Extending a lower bound as orbitals are added: 8 electrons in 6 orbitals of the anion C=N[CH2-]

The anion C₂H₄N⁻ (SMILES C=N[CH2-], with its heavy atoms numbered from the left). Bond lengths in Å: C1–N, N–C3 1.30. We keep 8 electrons in 6 localized RHF/cc-pVDZ orbitals, and freeze the other 16. Filled in the mean field: 1 = σ(N–C3), 2 = sp(N), 3 = π(C1–N), 4 = π(N–C3). Empty: 5 = π*(C1–N–C3), 6 = σ*(N–C3).

Let a_p and b_p remove an up and a down electron from orbital p, and E_pq = a_p†a_q + b_p†b_q. Then H = Σ h_pq E_pq + ½ Σ (pq|rs) (E_pq E_rs − δ_qr E_ps) is defined by these rounded integrals, with h_pq = h_qp and (pq|rs) = (qp|rs) = (rs|pq). Any others are set to zero. That can drop small repulsion integrals, apart from their mean field, which we add to h. With that and the rounding, this H is only a model of the active space. Energies are in millihartree.
h11 = −4256, h22 = −3530, h33 = −2577, h44 = −2854, h55 = −2866, h66 = −2846, h12 = −133, h16 = −381, h26 = −69, h34 = −403, h35 = 507, h45 = 338
(11|11) = 821, (11|22) = 538, (11|33) = 353, (11|44) = 516, (11|55) = 516, (11|66) = 723, (22|22) = 726, (22|33) = 379, (22|44) = 379, (22|55) = 501, (22|66) = 517, (33|33) = 466, (33|44) = 287, (33|55) = 410, (33|66) = 336, (44|44) = 466, (44|55) = 410, (44|66) = 505, (55|55) = 501, (55|66) = 504, (66|66) = 700
(12|12) = 38, (13|13) = 9, (14|14) = 57, (15|15) = 26, (16|16) = 162, (23|23) = 14, (24|24) = 14, (25|25) = 39, (26|26) = 30, (34|34) = 25, (35|35) = 101, (45|45) = 101, (46|46) = 30, (56|56) = 33
(11|16) = 62, (11|26) = 34, (11|34) = 60, (11|35) = −118, (11|45) = −34, (22|12) = 42, (22|16) = 129, (22|34) = 74, (22|35) = −113, (22|45) = −113, (33|12) = −10, (33|16) = 59, (33|26) = −14, (33|34) = 19, (33|35) = 40, (33|45) = −78, (44|16) = −26, (44|26) = 23, (44|34) = 19, (44|35) = −78, (44|45) = 40, (55|16) = 74, (55|34) = 47, (55|35) = −67, (55|45) = −67, (66|16) = 33, (66|26) = 28, (66|34) = 47, (66|35) = −115, (66|45) = −8
(12|16) = 17, (12|26) = 21, (12|35) = −11, (12|45) = −12, (13|14) = 15, (13|15) = −13, (13|25) = −9, (13|56) = −13, (14|15) = −15, (14|23) = 9, (14|24) = 8, (14|25) = −20, (14|36) = 13, (14|46) = −15, (14|56) = −38, (15|23) = −8, (15|24) = −10, (15|25) = 16, (15|36) = −10, (15|46) = −19, (15|56) = 17, (16|26) = −11, (16|34) = 38, (16|35) = −31, (16|45) = −96, (23|24) = 12, (23|25) = −21, (24|25) = −21, (25|56) = 16, (26|45) = 10, (34|35) = −36, (34|45) = −36, (35|45) = 13, (36|56) = −13

We have numbered the empty orbitals roughly in order of falling occupation, from a preliminary diagonalization of the whole active space. We begin with orbitals 1 to 5, dropping every term of H that has another, and then bring back orbital 6. H, E₀, the operators and the sums over orbitals always refer to the orbitals kept so far.

E₀ is the lowest energy of this finite-basis H for 8 electrons with total spin 0. ⟨H⟩ is linear in the moments γ_pq = ⟨E_pq⟩ and Γ(pq|rs) = ⟨E_pq E_rs⟩ − δ_qr γ_ps, the spin-free one- and two-electron reduced density matrices (RDMs). As H is real, we can take the state to be real, with γ_pq = γ_qp and Γ(pq|rs) = Γ(rs|pq) = Γ(qp|sr). Minimizing ⟨H⟩ over all values of the moments that meet a chosen set of necessary conditions is a semidefinite program, and gives a lower bound (the variational 2-RDM method, or bootstrap).

Our operators are the excitations E_pq, the triplet excitations M_pq = √6 b_p†a_q, the singlet pairs S_pq = b_q a_p + b_p a_q, the triplet pairs T_pq = √6 a_q a_p, the hole pairs S† and T†, and c_p = √2 a_p and c†. The square roots only clear fractions. Averaging a state over all directions of its spin leaves γ and Γ unchanged, so we always do so, for trial states too. Then γ and Γ determine the averages of our operators' products. Normal ordering gives
⟨E_pq†E_rs⟩ = δ_pr γ_qs + Γ(qp|rs)
⟨M_pq†M_rs⟩ = 3δ_pr γ_qs − Γ(qp|rs) − 2Γ(qs|rp)
⟨S_pq†S_rs⟩ = Γ(pr|qs) + Γ(ps|qr)
⟨T_pq†T_rs⟩ = Γ(pr|qs) − Γ(ps|qr)
For holes, add 2δ_pq w_rs + 2δ_rs w_pq − δ_ps w_rq − δ_rq w_ps to each Γ(pq|rs), where w = δ − γ.

The N-representability conditions that we impose are:
- Sum rules, two for the number of electrons and one for the total spin: Σ γ_pp = 8, Σ_r Γ(pq|rr) = 7γ_pq and Σ_r Γ(pr|rq) = −2γ_pq.
- Box bounds: 0 ≤ γ_pp ≤ 2, 0 ≤ Γ(pp|qq) ≤ 4, and any other γ is within ±1 and Γ within ±2.
- ⟨A†A⟩ ≥ 0 for each single operator A above.
- The square O†O has ⟨O†O⟩ ≥ 0 for every real combination O of the operators in a chosen basis, so that their moment matrix ⟨A†B⟩ is positive semidefinite. It has a block for each type of operator, and the constant 1 counts as type E. Complete blocks give the P (S, T), Q (S†, T†) and G (E, M) conditions. With only two holes, as at the start, Q alone would already be exact.

This H is small enough to diagonalize, so we do that first. To make a trial state, we take the main kets of the exact lowest state, and optimize and round their amplitudes. This trial state, which we don't normalize, gives an upper bound. In its kets, pq creates the singlet pair a_p†b_q† + a_q†b_p†, and pp creates a_p†b_p†.
ψ = 500|11 22 33 44⟩ − 57|11 22 33 55⟩ − 56|11 22 44 55⟩ − 17|11 33 44 55⟩ − 6|11 22 33 45⟩ − 5|11 22 35 44⟩ − 4|22 33 44 55⟩ + 3|12 33 44 55⟩
Its energy is U ≈ −14485.514, and its correlation energy, counted from its first ket, is 25. The orbitals hold 2.00, 2.00, 1.98, 1.97 and 0.05 electrons. By the gap we mean U minus the lower bound, and by a gain or loss a rise or fall of the lower bound. We also solve with complete blocks beforehand, and use that bound and E₀ to judge our progress and decide when to stop.

We start with the operators that act only within orbitals {1, 4}, {2} or {3, 5}:
Complete blocks: c, c†
Block E: 1, E11, E14, E22, E33, E35, E41, E44, E53, E55
Block M: M11, M14, M22, M33, M35, M41, M44, M53, M55
Block S: S11, S14, S22, S33, S35, S44, S55
Block S†: S11†, S14†, S22†, S33†, S35†, S44†, S55†
Block T: T14, T35
Block T†: T14†, T35†
The bound is then −17392.

At each step we look for single operators or small groups that would rule out the current minimizer, and shortlist them, mainly by cheap estimates that use ψ. We try each candidate by solving again, and keep the one that raises the bound most per operator. Those that we show or work through are picked afterwards: the winner, and a sample that favours large gains and violations. Choices are made before rounding, and ties or very near ties are broken arbitrarily. Gains, losses and computed bounds follow from the rounded gaps, so a very small gain or loss shows as zero. Moments, matrix entries, weights and other diagnostics are each rounded from unrounded values, so they can disagree in the last digits, or show as zero when small. Numbers are computed in floating point unless they are called proved. Proved bounds are rounded outwards, and the windows between them come from the printed numbers, as do percentages. By the minimizer we mean the optimal moments, taken near their analytic centre if they aren't unique.

In tables, O combines the new operators, and perhaps some already in the basis, so that its square has a negative average at the minimizer.

Steps 1 to 12, showing only what we keep:
step | gap | add | O | ⟨O†O⟩ | in ψ | gain
1 | 2906 | E45 | E45 − 0.7 E22 + 0.7 E44 | −5.6 | 0.05 | 906
2 | 2000 | E34 | E34 − E35 | −4.4 | 0.05 | 638
3 | 1362 | M12 | M12 − M22 | −12 | <0.1 | 349
4 | 1013 | S45† | S11† − S45† | −8.0 | <0.01 | 195
5 | 818 | S12† | S12† − S45† | −8.0 | <0.01 | 242
6 | 576 | M45 | M12 + M45 | −12 | 0.1 | 151
7 | 425 | E21 | E21 − E35 | −3.9 | 0.03 | 125
8 | 300 | S34† | S11† + S34† | −8.0 | <0.01 | 115
9 | 184.8 | E23 | E14 + E23 | −4.0 | <0.01 | 71.5
10 | 113.3 | E25 | E25 − E41 | −3.9 | 0.03 | 47.5
11 | 65.8 | M54 | M12 + 0.5 M54 | −2.6 | 1.5 | 43.9
12 | 21.89 | E31 | E25 − E31 | −4.0 | 0.03 | 15.92

The dual solution is a certificate: it writes ⟨H⟩ as the bound plus nonnegative terms, such as weighted squares. A term's slack is its value in ψ, so the slacks add up to the gap and show where the bound, or ψ, falls short. In a tight certificate, an operator's square can therefore have a large weight only if the operator nearly annihilates ψ. A certificate's split into squares isn't unique, so squares that we quote in different places can come from different splits. If a square averages to −v at the minimizer, forcing it up to zero should raise the bound by about kv²/2, where k is its stiffness. A new operator often gains more than that, since it allows other squares too. One extra solve gives the stiffness of every square: 1/k = gᵀ(∇²Φ)⁻¹g, where g is the gradient of that average with respect to the independent moments, and Φ = −μ Σ log det is the interior-point solver's barrier, summed over the blocks and scalar inequalities, at the central path's point with μ = gap/200.

Step 13. The gap is 5.97. We try 30 candidates, and show 8.
Terms with most slack, taking at most one from each block: the square of M12 − 0.17 M55 − 0.14 M44 − 0.14 M33 + … with weight 191 has 2.0; the square of E22 + 0.5 E55 + 0.49 E44 − 3.83 + … with weight 142 has 1.2.
add | lowest eigenvector of the enlarged matrix | eigenvalue −v | eigenvector's square in ψ | k | kv²/2 | gain
E12 | 0.7 E12 − 0.7 E35 − 0.07 E53 + 0.05 E22 + … | −0.12 | 0.001 | 3.7 | 0.03 | 1.67
E15 | 0.7 E15 − 0.7 E23 − 0.09 E41 − 0.08 E14 + … | −0.070 | 0.0015 | 290 | 0.71 | 0.96
E54 | 0.8 E45 − 0.4 E22 − 0.3 E35 + 0.1 E54 + … | −0.019 | 0.0026 | 18000 | 3.2 | 1.82
M21 | 0.7 M21 + 0.6 M45 + 0.4 M35 − 0.07 M54 + … | −0.22 | 0.004 | 120 | 2.9 | 2.74
M31 | 0.8 M14 + 0.5 M41 + 0.4 M31 | −0.0064 | 0.026 | 1300 | 0.03 | 0.06
S25† | 0.7 S14† − 0.7 S25† | −0.10 | 0 | 360 | 1.8 | 1.46
T25† | 0.7 T14† + 0.7 T25† | −0.10 | 0 | 340 | 1.7 | 1.41
T45† | 0.7 T35† + 0.7 T45† | −0.071 | 0 | 750 | 1.9 | 1.03
We keep M21, which moves an electron from σ(N–C3) to sp(N) and flips its spin. Since M21 puts an electron into the nearly full sp(N), it nearly annihilates ψ, and its square averages to only 0.0068 there. The new certificate has M21 in the square of M55 − 0.98 M12 + 0.74 M44 − 0.74 M45 − 0.3 M21 + …, with weight 29, and its cross terms with M21 supply −13 of the coefficient −24 of Γ(12|45) in ⟨H⟩.

Step 14. The gap is 3.23. We try 34 candidates, and show 10.
Slack in each block or other part of the certificate, leaving out any that rounds to zero: E 2.64, M 0.03, S† 0.56.
Terms with most slack: the square of E21 + 0.95 E22 + 0.39 E55 − 3.3 + … with weight 69 has 1.0; the square of S22† + 0.5 S12† + 0.47 S11† + 0.34 S44† + … with weight 96 has 0.6.
(a) The minimizer has γ55 = 0.074 (0.053 in ψ) and Γ(11|45) = −0.058 (−0.041 in ψ; coefficient −68 in ⟨H⟩, counting every term with this moment). For A = T14† and B = T15†,
⟨A†A⟩ = 6 − 3γ11 − 3γ44 + Γ(11|44) − Γ(14|41) = 0
⟨A†B⟩ = −3γ45 + Γ(11|45) − Γ(14|51) = −0.0058, ⟨B†B⟩ = 6 − 3γ11 − 3γ55 + Γ(11|55) − Γ(15|51) = 0
So O = A + B has ⟨O†O⟩ = −0.012, against 0 in ψ.
Adding T15† would give the enlarged matrix the lowest eigenvalue −0.0058, whose eigenvector's square has stiffness 17000, which suggests a gain of 0.29. It gains 0.49.
(b) The minimizer has Γ(12|53) = 0.13 (0.00 in ψ; coefficient −22 in ⟨H⟩), γ22 = 1.99, γ55 = 0.07, Γ(12|21) = −1.99 and Γ(35|53) = −0.04. For O = E12 − 0.9 E35,
⟨O†O⟩ = [γ22 + Γ(12|21)] + 0.81[γ55 + Γ(35|53)] − 1.8Γ(12|53) = 0.00 + 0.02 − 0.23 = −0.21, against 0.020 in ψ.
Adding E12 would give eigenvalue −0.12 and stiffness 1.9, so we expect 0.01. It gains 1.31.
(c) The minimizer has Γ(12|53) = 0.125 (0.00 in ψ; coefficient −22 in ⟨H⟩), γ33 = 1.97, Γ(11|33) = 3.94, Γ(13|31) = −1.97, Γ(13|52) = −0.06, Γ(22|55) = 0.13 and Γ(25|52) = −0.07. For O = M13 + 0.9 M25,
⟨O†O⟩ = [3γ33 − 2Γ(11|33) − Γ(13|31)] + 0.81[3γ55 − 2Γ(22|55) − Γ(25|52)] − 1.8[2Γ(12|53) + Γ(13|52)] = 0.00 + 0.02 − 0.34 = −0.32, against 0.006 in ψ.
Adding M13 and M25 would give eigenvalue −0.17 and stiffness 240, so we expect 3.5, except that a gain can't exceed the gap. They gain 1.10, and separately they gain 0.02 and 0.00.
Gains from other candidates: E13 → 1.13; E24 → 0.78; E54 → 1.21; S24† and S25† → 1.07; T15† and T23† → 1.56; T24† and T25† → 1.61; T45† → 1.05.
We keep E12, which moves an electron from sp(N) to σ(N–C3). Since E12 puts an electron into the nearly full σ(N–C3), it nearly annihilates ψ, and its square averages to only 0.0003 there. The new certificate has E12 in the square of E12 − 0.48 E22 − 0.05 E35 + 2.19 + …, with weight 109, and its cross terms with E12 supply −12 of the coefficient −22 of Γ(12|53) in ⟨H⟩.

With 14 operators added, the gap is 1.919. We stop here to keep the program small. We try removing each operator in turn, and drop 26 that add little. We keep these, with a gap of 1.919:
Block E: all but E11, E13, E15, E24, E32, E42, E43, E51, E52 and E54
Block M: M12, M21, M22, M33, M35, M44, M45, M53, M54, M55
Block S†: all but S13†, S14†, S15†, S23†, S24† and S25†

The sum-of-squares certificate for the conditions that we chose, rounded to rational numbers and verified in exact arithmetic, proves E₀ ≥ −14487.434.

With the trial state, we have proved −14487.434 ≤ E₀ ≤ −14485.514, a window of 1.920, or 7.7% of ψ's correlation energy. Our earlier diagonalization gave E₀ ≈ −14485.536, so the lower bound is off by 1.898 and the upper by 0.022.

Now bring back orbital 6, σ*(N–C3). That can lower E₀, so the last lower bound need not hold.

As before, we first diagonalize H, solve with complete blocks, and make a trial state:
ψ = 500|11 22 33 44⟩ − 55|11 22 33 55⟩ − 54|11 22 44 55⟩ − 29|22 33 44 66⟩ − 17|11 33 44 55⟩ + 17|16 22 33 45⟩ − 14|11 22 33 45⟩ − 8|11 22 33 66⟩ − 8|14 22 33 56⟩ − 6|11 33 44 66⟩ − 6|22 33 44 55⟩ − 5|11 22 34 55⟩ − 5|11 26 33 45⟩ + 5|16 22 33 55⟩ + 5|22 33 55 66⟩ − 4|12 33 44 66⟩ − 3|13 22 44 56⟩ − 3|16 22 33 44⟩ + 3|16 22 34 55⟩ + 3|16 22 35 44⟩ + 3|22 44 55 66⟩ − 2|11 26 33 55⟩
Its energy is U ≈ −14511.490, and its correlation energy, counted from its first ket, is 50. The orbitals hold 1.98, 2.00, 1.98, 1.97, 0.06 and 0.02 electrons, each rounded separately.

With the basis that we have, the bound is −19416.

No operator in the basis acts on the new orbital yet. So for as long as box bounds account for over 30% of the gap, we try whole classes of operators that do, and keep the class that gains most per operator if it closes at least a fifth of the gap. The gap is 4905.
Slack by part: box bounds 4877, single operators 12, E 6, M 5, S† 5.
The off-diagonal moments that lower the minimizer's energy most, relative to ψ, are Γ(16|22) = −2 (−0.04 in ψ; coefficient 258 in ⟨H⟩), Γ(11|35) = 1.95 (0.00 in ψ; coefficient −236 in ⟨H⟩) and Γ(16|54) = 2 (−0.03 in ψ; coefficient −192 in ⟨H⟩).
add | gain
E16, E26, E36, E46, E56 | 3016
E16, E26, E36, E46, E56, E61, E62, E63, E64, E65, E66 | 4484
E61, E62, E63, E64, E65 | 2585
M16, M26, M36, M46, M56 | 1613
M16, M26, M36, M46, M56, M61, M62, M63, M64, M65, M66 | 2500
M61, M62, M63, M64, M65 | 1280
S16, S26, S36, S46, S56, S66 | 404
S16†, S26†, S36†, S46†, S56†, S66† | 1812
T16, T26, T36, T46, T56 | 1
T16†, T26†, T36†, T46†, T56† | 0
We keep E16, E26, E36, E46 and E56.

The gap is 1889.
Slack by part: box bounds 1855, single operators 3, E 23, M 2, S† 6.
Terms with most slack: 192(2 − Γ(16|45)) has 353; 162(2 + Γ(16|16)) has 305; 76(2 + Γ(16|34)) has 152.
Off the diagonal, the energy is lowered most by Γ(11|35) = 1.96 (0.00 in ψ; coefficient −236 in ⟨H⟩), Γ(16|45) = 2 (0.16 in ψ; coefficient −192 in ⟨H⟩), Γ(16|16) = −2 (−0.11 in ψ; coefficient 162 in ⟨H⟩) and Γ(11|16) = −2 (−0.02 in ψ; coefficient 124 in ⟨H⟩).
add | gain
E61, E62, E63, E64, E65 | 1167
E61, E62, E63, E64, E65, E66 | 1468
M16, M26, M36, M46, M56 | 407
M16, M26, M36, M46, M56, M61, M62, M63, M64, M65, M66 | 1103
M61, M62, M63, M64, M65 | 277
S16, S26, S36, S46, S56, S66 | 307
S16†, S26†, S36†, S46†, S56†, S66† | 1032
T16, T26, T36, T46, T56 | 167
T16†, T26†, T36†, T46†, T56† | 40
We keep E61, E62, E63, E64, E65 and E66.

The gap is 421.
Terms with most slack: the square of E45 − 0.72 E16 − 0.57 E61 + 1.12 + … with weight 171 has 77; 38(2 − Γ(15|46)) has 77; 38(2 − Γ(15|64)) has 76.
Off the diagonal, the energy is lowered most by γ34 = 0.33 (0.00 in ψ; coefficient −806 in ⟨H⟩), Γ(16|45) = 0.97 (0.16 in ψ; coefficient −192 in ⟨H⟩) and γ35 = −0.10 (0.00 in ψ; coefficient 1014 in ⟨H⟩).
add | gain
M16, M26, M36, M46, M56 | 138
M16, M26, M36, M46, M56, M61, M62, M63, M64, M65, M66 | 144
M61, M62, M63, M64, M65 | 114
S16, S26, S36, S46, S56, S66 | 2
S16†, S26†, S36†, S46†, S56†, S66† | 192
T16, T26, T36, T46, T56 | 0
T16†, T26†, T36†, T46†, T56† | 3
We keep S16†, S26†, S36†, S46†, S56† and S66†.

The gap is 229.1.
Slack by part: box bounds 118, single operators 3, E 92, M 5, S† 11.
Terms with most slack: 38(2 − Γ(15|46)) has 77; the square of E45 − 0.65 E16 − 0.55 E61 + 1.17 + … with weight 177 has 74; 20(2 − Γ(15|36)) has 40.
Off the diagonal, the energy is lowered most by γ34 = 0.25 (0.00 in ψ; coefficient −806 in ⟨H⟩), Γ(16|45) = 0.95 (0.16 in ψ; coefficient −192 in ⟨H⟩), γ35 = −0.11 (0.00 in ψ; coefficient 1014 in ⟨H⟩) and Γ(15|46) = 2 (−0.03 in ψ; coefficient −38 in ⟨H⟩).
add | gain
M16, M26, M36, M46, M56 | 136.7
M16, M26, M36, M46, M56, M61, M62, M63, M64, M65, M66 | 141.0
M61, M62, M63, M64, M65 | 116.9
S16, S26, S36, S46, S56, S66 | 1.4
T16, T26, T36, T46, T56 | 0.3
T16†, T26†, T36†, T46†, T56† | 1.2
We keep M16, M26, M36, M46 and M56.

Steps 1 to 3, showing only what we keep:
step | gap | add | O | ⟨O†O⟩ | in ψ | gain
1 | 92.4 | E54 | E16 − 0.4 E54 | −0.35 | 0.20 | 56.9
2 | 35.5 | M43 | M22 − 0.9 M43 | −1.0 | 0.08 | 17.6
3 | 17.88 | M61 | M16 − 0.1 M61 + 0.06 M54 | −0.044 | 0.022 | 6.52

Step 4. The gap is 11.36. We try 30 candidates.
Terms with most slack: the square of S16† + 0.95 S22† + 0.86 S12† + 0.66 S11† + … with weight 46 has 2.4; the square of M16 + 0.4 M22 − 0.25 M43 + 0.19 M12 + … with weight 130 has 1.3.
As a check, we then solve for each operator not yet in block E, with these gains: E11 → 0.00; E13 → 0.74; E15 → 1.36; E24 → 0.82; E32 → 0.06; E42 → 0.44; E43 → 2.12; E51 → 0.45; E52 → 0.16.
And for each not yet in block M: M11 → 1.13; M13 → 0.20; M14 → 0.00; M15 → 1.22; M23 → 0.00; M24 → 0.07; M25 → 0.16; M31 → 0.00; M32 → 0.02; M34 → 0.61; M41 → 1.03; M42 → 0.19; M51 → 0.26; M52 → 0.00; M62 → 0.32; M63 → 0.00; M64 → 0.08; M65 → 0.08; M66 → 1.13.
And for each not yet in block S†: S13† → 0.85; S14† → 0.49; S15† → 0.00; S23† → 0.15; S24† → 0.02; S25† → 0.00.
The best of these is also the best of our candidates. We keep E43, which moves an electron from π(C1–N) to π(N–C3). The new certificate has E43 in the square of E16 − 0.52 E45 + 0.11 E43 + 0.33 + …, with weight 279, and its cross terms with E43 supply 61 of the coefficient 76 of Γ(16|34) in ⟨H⟩.

Step 5. The gap is 9.24. We try 30 candidates, and show 12.
(a) The minimizer has Γ(15|65) = −0.077 (0.00 in ψ; coefficient 34 in ⟨H⟩), γ55 = 0.07, γ66 = 0.02, Γ(11|55) = 0.12, Γ(15|51) = −0.07, Γ(55|66) = 0.03 and Γ(56|65) = 0.00. For O = M15 − M56,
⟨O†O⟩ = [3γ55 − 2Γ(11|55) − Γ(15|51)] + [3γ66 − 2Γ(55|66) − Γ(56|65)] + 6Γ(15|65) = 0.04 + 0.00 − 0.46 = −0.42, against 0.051 in ψ.
Adding M15 would give eigenvalue −0.21 and stiffness 46, so we expect 1.0. It gains 1.34.
(b) The minimizer has Γ(23|42) = −0.028 (−0.003 in ψ; coefficient 24 in ⟨H⟩) and Γ(22|34) = 0.025 (0.005 in ψ; coefficient 148 in ⟨H⟩). For A = T23†, B = T24† and C = T36†,
⟨A†A⟩ = 6 − 3γ22 − 3γ33 + Γ(22|33) − Γ(23|32) = 0
⟨A†B⟩ = −3γ34 + Γ(22|34) − Γ(23|42) = 0.031, ⟨B†B⟩ = 6 − 3γ22 − 3γ44 + Γ(22|44) − Γ(24|42) = 0.009
⟨A†C⟩ = 3γ26 + Γ(23|36) − Γ(26|33) = −0.01, ⟨B†C⟩ = Γ(23|46) − Γ(26|43) = 0.03, ⟨C†C⟩ = 6 − 3γ33 − 3γ66 + Γ(33|66) − Γ(36|63) = 0.07
So O = A − B + 0.4C has ⟨O†O⟩ = −0.074, against 0.012 in ψ.
Adding T23†, T24† and T36† would give eigenvalue −0.034 and stiffness 51, so we expect 0.03. They gain 0.79.
(c) For O = E15 + 0.8 E56,
⟨O†O⟩ = [γ55 + Γ(15|51)] + 0.64[γ66 + Γ(56|65)] + 1.6Γ(15|65) = 0.000 + 0.013 − 0.123 = −0.110, against 0.013 in ψ.
Adding E15 would give eigenvalue −0.071 and stiffness 410, so we expect 1.0. It gains 1.51.
Gains from other candidates: M11 → 0.74; M41 → 0.19; M51 → 0.35; M62 → 0.23; S16, S33 and S55 → 0.72; S16, S44 and S55 → 0.73; S16 and S55 → 0.58; S14† → 0.45; T23† and T24† → 0.78.
We keep E15, which moves an electron from π*(C1–N–C3) to σ(N–C3). The new certificate has E15 in the square of E15 − 0.19 E14 + 0.16 E56 − 0.11 E46 + …, with weight 96, and its cross terms with E15 supply 31 of the coefficient 34 of Γ(15|65) in ⟨H⟩.

Step 6. The gap is 7.73. We try 30 candidates, and show 8.
Terms with most slack: the square of S22† + 0.93 S12† + 0.64 S11† + 0.37 S44† + … with weight 71 has 1.0; the square of E16 − 0.53 E45 + 0.44 E22 − 1.79 + … with weight 289 has 0.8; the square of M22 + 0.7 M21 + 0.61 M12 − 0.54 M33 + … with weight 38 has 0.6.
(a) The minimizer has Γ(23|46) = 0.05 (0.00 in ψ; coefficient 0 in ⟨H⟩). For A = S24† and B = S36†,
⟨A†A⟩ = 2 − γ22 − γ44 + Γ(22|44) + Γ(24|42) = 0.00
⟨A†B⟩ = Γ(23|46) + Γ(26|43) = 0.055, ⟨B†B⟩ = 2 − γ33 − γ66 + Γ(33|66) + Γ(36|63) = 0.02
So O = A − 0.8B has ⟨O†O⟩ = −0.075, against 0.015 in ψ.
Adding S24† would give eigenvalue −0.043 and stiffness 11, so we expect 0.01. It gains 0.01. The new minimizer satisfies this square mainly by moving Γ(23|46) from 0.053 to 0.006.
(b) The minimizer has Γ(16|62) = −0.009 (−0.004 in ψ; coefficient −22 in ⟨H⟩) and Γ(12|12) = 0.006 (0.002 in ψ; coefficient 38 in ⟨H⟩). For A = M21, B = M12, C = M66 and D = M55,
⟨A†A⟩ = 3γ11 − 2Γ(11|22) − Γ(12|21) = 0.0123
⟨A†B⟩ = −3Γ(12|12) = −0.0185, ⟨B†B⟩ = 3γ22 − 2Γ(11|22) − Γ(12|21) = 0.045
⟨A†C⟩ = −Γ(12|66) − 2Γ(16|62) = 0.0138, ⟨B†C⟩ = −Γ(12|66) − 2Γ(16|62) = 0.014, ⟨C†C⟩ = 3γ66 − 3Γ(66|66) = 0.052
⟨A†D⟩ = −Γ(12|55) − 2Γ(15|52) = 0.0034, ⟨B†D⟩ = −Γ(12|55) − 2Γ(15|52) = 0.003, ⟨C†D⟩ = −Γ(55|66) − 2Γ(56|65) = −0.025, ⟨D†D⟩ = 3γ55 − 3Γ(55|55) = 0.045
So O = A + 0.5B − 0.5C − 0.4D has ⟨O†O⟩ = −0.0095, against 0.015 in ψ.
Adding M66 would give eigenvalue −0.0094 and stiffness 9200, so we expect 0.41. It gains 0.47.
(c) The minimizer has Γ(11|44) = 3.887 (3.909 in ψ). For A = S14† and B = S56†,
⟨A†A⟩ = 2 − γ11 − γ44 + Γ(11|44) + Γ(14|41) = 0
⟨A†B⟩ = Γ(15|46) + Γ(16|45) = 0.17, ⟨B†B⟩ = 2 − γ55 − γ66 + Γ(55|66) + Γ(56|65) = 1.93
So O = A − 0.1B has ⟨O†O⟩ = −0.015, against 0.0026 in ψ.
Adding S14† would give eigenvalue −0.016 and stiffness 7400, so we expect 0.95. It gains 0.61.
Gains from other candidates: E42 → 0.38; E51 → 0.93; M32 → 0.02; M32 and M51 → 0.23; M34 → 0.47.
We keep E51, which moves an electron from σ(N–C3) to π*(C1–N–C3).

Step 7. The gap is 6.80. We try 30 candidates, and show 13.
Slack by part: single operators 0.4, E 3.8, M 1.5, S† 1.1.
(a) The minimizer has Γ(23|42) = −0.025 (−0.003 in ψ; coefficient 24 in ⟨H⟩), γ33 = 1.974, γ34 = 0.007, γ44 = 1.960, Γ(23|32) = −1.966 and Γ(24|42) = −1.957. For O = E24 + 0.9 E23,
⟨O†O⟩ = [γ44 + Γ(24|42)] + 0.81[γ33 + Γ(23|32)] + 1.8[γ34 + Γ(23|42)] = 0.003 + 0.006 − 0.032 = −0.023, against 0.0053 in ψ.
Adding E24 would give eigenvalue −0.014 and stiffness 4300, so we expect 0.42. It gains 0.53.
(b) The minimizer has Γ(23|46) = 0.046 (0.00 in ψ; coefficient 0 in ⟨H⟩), γ22 = 1.99, γ66 = 0.022 and Γ(46|64) = −0.016. For O = E46 − 0.8 E32,
⟨O†O⟩ = [γ66 + Γ(46|64)] + 0.64[γ22 + Γ(23|32)] − 1.6Γ(23|46) = 0.006 + 0.015 − 0.074 = −0.053, against 0.017 in ψ.
Adding E32 would give eigenvalue −0.035 and stiffness 10, so we expect 0.01. It gains 0.11.
(c) The minimizer has Γ(23|46) = 0.05 (0.00 in ψ; coefficient 0 in ⟨H⟩). For A = S24† and B = S36†,
⟨A†A⟩ = 2 − γ22 − γ44 + Γ(22|44) + Γ(24|42) = 0.003
⟨A†B⟩ = Γ(23|46) + Γ(26|43) = 0.048, ⟨B†B⟩ = 2 − γ33 − γ66 + Γ(33|66) + Γ(36|63) = 0.02
So O = A − 0.8B has ⟨O†O⟩ = −0.061, against 0.015 in ψ.
Adding S24† would give eigenvalue −0.037 and stiffness 9.3, so we expect 0.01. It gains 0.01. The new minimizer satisfies this square mainly by moving Γ(23|46) from 0.046 to 0.006.
Gains from other candidates: M11 → 0.27; M15 → 0.12; M25 → 0.02; M32 and M51 → 0.19; M34 → 0.50; M42 → 0.02; M51 → 0.18; M64 → 0.07; S14† → 0.30; T23† and T24† → 0.56.
We keep E24, which moves an electron from π(N–C3) to sp(N). The new certificate has E24 in the square of E24 + 0.9 E23 − 0.34 E31 − 0.26 E25 + …, with weight 33, and its cross terms with E24 supply −18 of the coefficient −42 of Γ(24|52) in ⟨H⟩.

Step 8. The gap is 6.27. We try 30 candidates, and show 7.
Off the diagonal, the energy is lowered most by γ35 = −0.006 (−0.002 in ψ; coefficient 1014 in ⟨H⟩), γ16 = −0.0144 (−0.0175 in ψ; coefficient −762 in ⟨H⟩) and Γ(46|46) = −0.10 (−0.03 in ψ; coefficient 30 in ⟨H⟩).
add | eigenvector | −v | in ψ | k | kv²/2 | gain
E32 | 0.8 E46 − 0.5 E32 + 0.2 E23 + 0.1 E15 + … | −0.015 | 0.0068 | 65 | 0.01 | 0.13
E42 | 0.6 E46 + 0.5 E24 − 0.4 E42 + 0.2 E41 + … | −0.0064 | 0.0047 | 7700 | 0.16 | 0.43
M32 | 0.6 M36 + 0.6 M46 − 0.5 M56 + 0.2 M32 | −0.0047 | 0.019 | 460 | 0.01 | 0.03
M34 | 0.7 M26 + 0.6 M34 + 0.3 M43 − 0.2 M22 + … | −0.028 | 0.012 | 17 | 0.01 | 0.13
M51, M64 | 0.9 M46 + 0.5 M36 − 0.2 M56 + 0.05 M51 + … | −0.022 | 0.0086 | 1500 | 0.36 | 0.26
S11, S44, S66 | S66 + 0.06 S11 + 0.05 S44 | −0.015 | 0.0065 | 4600 | 0.52 | 0.57
S25† | 0.9 S25† − 0.3 S46† + 0.2 S36† + … | −0.0046 | 0.0026 | 4200 | 0.04 | 0.09
We keep E42, which moves an electron from sp(N) to π(N–C3).

Step 9. The gap is 5.84. We try 29 candidates, and show 10.
add | eigenvector | −v | in ψ | k | kv²/2 | gain
E13 | 0.7 E23 + 0.5 E13 + 0.3 E41 − 0.2 E56 + … | −0.0044 | 0.0064 | 6800 | 0.07 | 0.12
E32 | 0.8 E46 − 0.6 E32 + 0.1 E23 − 0.1 E42 + … | −0.022 | 0.0077 | 56 | 0.01 | 0.13
E52 | 0.8 E46 − 0.5 E25 − 0.3 E15 − 0.06 E52 + … | −0.0075 | 0.0092 | 6300 | 0.18 | 0.33
M11 | 0.6 M21 + 0.6 M11 + 0.3 M12 − 0.3 M44 + … | −0.010 | 0.011 | 3000 | 0.15 | 0.25
M34 | 0.8 M26 + 0.6 M34 + 0.3 M43 − 0.08 M22 + … | −0.040 | 0.011 | 14 | 0.01 | 0.11
M51 | 0.7 M46 + 0.6 M36 − 0.2 M56 + 0.05 M51 | −0.012 | 0.0032 | 2600 | 0.19 | 0.13
M51, M64 | 0.9 M46 + 0.5 M36 − 0.2 M56 + 0.05 M51 + … | −0.021 | 0.0072 | 1600 | 0.35 | 0.24
S11, S44, S66 | S66 + 0.06 S11 + 0.05 S44 | −0.014 | 0.0056 | 4700 | 0.46 | 0.53
S14† | S14† + 0.09 S36† − 0.08 S56† − 0.05 S46† | −0.012 | 0.0004 | 9300 | 0.67 | 0.31
S24† | 0.8 S24† − 0.6 S36† + 0.09 S46† + … | −0.022 | 0.010 | 50 | 0.01 | 0.04
We keep E52, which moves an electron from sp(N) to π*(C1–N–C3).

Steps 10 to 13, showing only what we keep:
step | gap | add | O | ⟨O†O⟩ | in ψ | gain
10 | 5.51 | S14† | S14† − 0.1 S56† | −0.010 | 0.0026 | 0.24
11 | 5.27 | M41 | M56 − 0.4 M41 | −0.014 | 0.018 | 0.28
12 | 4.99 | M62 | M26 − 0.03 M62 + 0.02 M61 | −0.0035 | 0.0029 | 0.17
13 | 4.82 | T16†, T45† | T16† − 0.6 T45† | −0.0065 | 0.00048 | 0.29

With 36 operators added, the gap is 4.53. We stop here to keep the program small. We try removing each operator in turn, and drop E63, S26†, S36† and S46†, which add little. The gap is then 4.60.

The sum-of-squares certificate for the conditions that we chose, rounded to rational numbers and verified in exact arithmetic, proves E₀ ≥ −14516.10. These are some of its main squares:
weight | operator | slack
568 | E16 − 0.24 E45 + 0.18 E22 − 0.4 + … | 0.39
129 | E35 + 0.38 E33 + 0.33 E55 − 1.63 + … | 0.17
108 | E45 − 0.36 E22 − 0.26 E55 + 1.36 + … | 0.21
90 | S33† + 0.6 S35† − 0.19 S45† − 0.13 S34† + … | 0.03
74 | E55 + 0.98 E22 + 0.94 E33 − 5.63 + … | 0.24

With the trial state, we have proved −14516.10 ≤ E₀ ≤ −14511.49, a window of 4.61, or 9.2% of ψ's correlation energy. Our earlier diagonalization gave E₀ ≈ −14511.78, so the lower bound is off by 4.32 and the upper by 0.29.

Here is a summary, with the gaps that complete blocks would leave, alone and with the T1 and T2 conditions (⟨O†O + OO†⟩ ≥ 0 for every cubic O):
orbitals | operators kept | gap | with P, Q and G | with T1 and T2 too
5 | 35 | 1.919 | 0.021 | 0.021
6 | 67 | 4.60 | 2.172 | 0.356